Free energy of the spin-½ Ising antiferromagnet in a tilted field on the stacked honeycomb lattice at T = 2

The infinite stacked honeycomb lattice has sites A and B in each cell (x,y,z). The bonds are A–A(0,0,1), A–B, A–B(−1,0,0), A–B(0,−1,0), B–B(0,0,1) and their translates, where a bare letter means cell 0. Each site has Pauli matrices X, Y, Z, and H is the sum of ZᵢZⱼ over bonds and −2 Xᵢ − 2 Zᵢ over sites. Bound f = −T ln tr e^(−H/T) per site.

Bounds are rounded outwards (lower ones down, upper ones up). Gaps and their scale Δ come from the printed numbers, and Δ is rounded up.

Cover the lattice with copies of a tile of N sites. The product of their Gibbs states gives Nf ≤ −T ln tr e^(−H_tile/T) + ⟨cut bonds⟩ (Gibbs–Bogoliubov). For a lower bound, put bonds related by H's symmetries in one class, and divide each coupling in the tile by the share of its class that the tiles keep. H is then the mean of that tiling's symmetric images, and as f is concave in H, Nf is at least the scaled tile's free energy.

The tile 1 = A, 2 = B has these levels.
on ↑↑, ↑↓, ↓↑, ↓↓, [−3, −2, −2, 0; −2, −1, 0, −2; −2, 0, −1, −2; 0, −2, −2, 5] gives −5.283, −1, 0.030, 6.252
With them unrounded, the trace is e^(2.641336) + e^(1/2) + e^(−0.01514) + e^(−3.126) ≈ 16.7095, and the cut bonds add 0.92944, so f ≤ −2.3512. It lacks a class of bond, and so gives no lower bound.

The tile 1 = A(0,0,−1), 2 = B(0,0,−1), 3 = A, 4 = B, repeated by (1,0,0), (0,1,0) and (0,0,2), has these levels.
−10.204, −7.208, −4√2 (×2), −4.802, −2.182, −1.780, 0 (×3), 0.861, 4.988, 4√2 (×2), 6.375, 13.952
With them unrounded, the trace is e^(5.102) + e^(3.60) + 2e^(2.83) + e^(2.40) + e^(1.09) + … ≈ 255.31, and the cut bonds add 0.8087, so f ≤ −2.5690. Scaling 1–2, 3–4 by 3 and 1–3, 2–4 by 2 makes the trace e^(6.12) + e^(5.79) + e^(3.22) + e^(3.14) + e^(2.63) + … ≈ 854.6, so f ≥ −3.3754.

These are the bounds from the most compact tiles found, with times that leave out that search.
N | bonds kept | f ≥ | f ≤ | time
2 | 1 of 5 | – | −2.3512 | <0.01 s
4 | 4 of 10 | −3.3754 | −2.5690 | <0.01 s
6 | 7 of 15 | −3.3138 | −2.6042 | 0.02 s
8 | 10 of 20 | −3.2609 | −2.6315 | 0.07 s
10 | 13 of 25 | −3.2490 | −2.6379 | 2 s

Now order the sites by z, then y, then x, then letter. Give each a shield, a few earlier sites, and let h be its bonds to earlier sites plus its field. By strong subadditivity, f is at least the mean over sites of ⟨h⟩ − T[S(site and shield) − S(shield)]. Each term alone is at least −T ln λmax(R), where R is e^(−h/T) traced over the site.
A has the earlier neighbours B(−1,0,0), B(0,−1,0), A(0,0,−1), and R has eigenvalues 3.386 (×4), 6.231 (×3), 14.84. Its shield then grows by B(0,0,−1).
B has the earlier neighbours A, B(0,0,−1), and R has eigenvalues 3.086, 4.356 (×2), 9.463. Its shield then grows by B(1,−1,0), A(0,1,−1).
So −ln(14.84 × 9.463) gives f ≥ −4.95. The Markov entropy decomposition instead minimizes that mean over density matrices that agree wherever their images under H's symmetries overlap, with shields grown to k sites. Its gap to the best tiling's f ≤ −2.6379 is given relative to Δ = 1.69, the most that the best lower bound lets f lie below −T ln 2.
k | unknown averages | f ≥ | gap/Δ | time
2 | 80 | −3.1949 | 33% | 0.2 s
3 | 171 | −3.1316 | 29% | 0.3 s
4 | 649 | −3.0714 | 26% | 4 s

These are some uncertified averages in the density matrices that attain those bounds, with a dash where none of them holds the sites.
average | k = 2 | k = 3 | k = 4
⟨ZZ⟩ on A, A(0,0,1) | −0.581 | −0.583 | −0.579
⟨ZZ⟩ on A, B | −0.581 | −0.564 | −0.594
⟨X⟩ on A | 0.458 | 0.485 | 0.486
⟨Z⟩ on A | 0.129 | 0.122 | 0.118
⟨ZZ⟩ on B(−1,0,0), B(0,−1,0) | 0.789 | 0.595 | 0.631
⟨ZZ⟩ on B(−1,0,0), A(0,0,−1) | 0.793 | 0.713 | 0.615
⟨ZZ⟩ on A, B(1,−1,0) | – | −0.664 | −0.653
⟨ZZ⟩ on B(0,0,−1), B(1,−1,0) | – | −0.665 | −0.652

With translations as the only lattice symmetry, k = 3 gives −3.1468. For comparison, the high-temperature series −T ln 2 − (21/4)T⁻¹ + 10T⁻² − (261/8)T⁻³ is no bound. It is set beside the bounds on f here.
T | k = 3 ≥ | tiles ≤ | series
8 | −6.191 | −6.010 | −6.109
4 | −3.903 | −3.569 | −3.970
2 | −3.132 | −2.637 | −5.589
1 | −2.990 | −2.397 | −28.568
1/2 | −2.985 | −2.359 | −231.847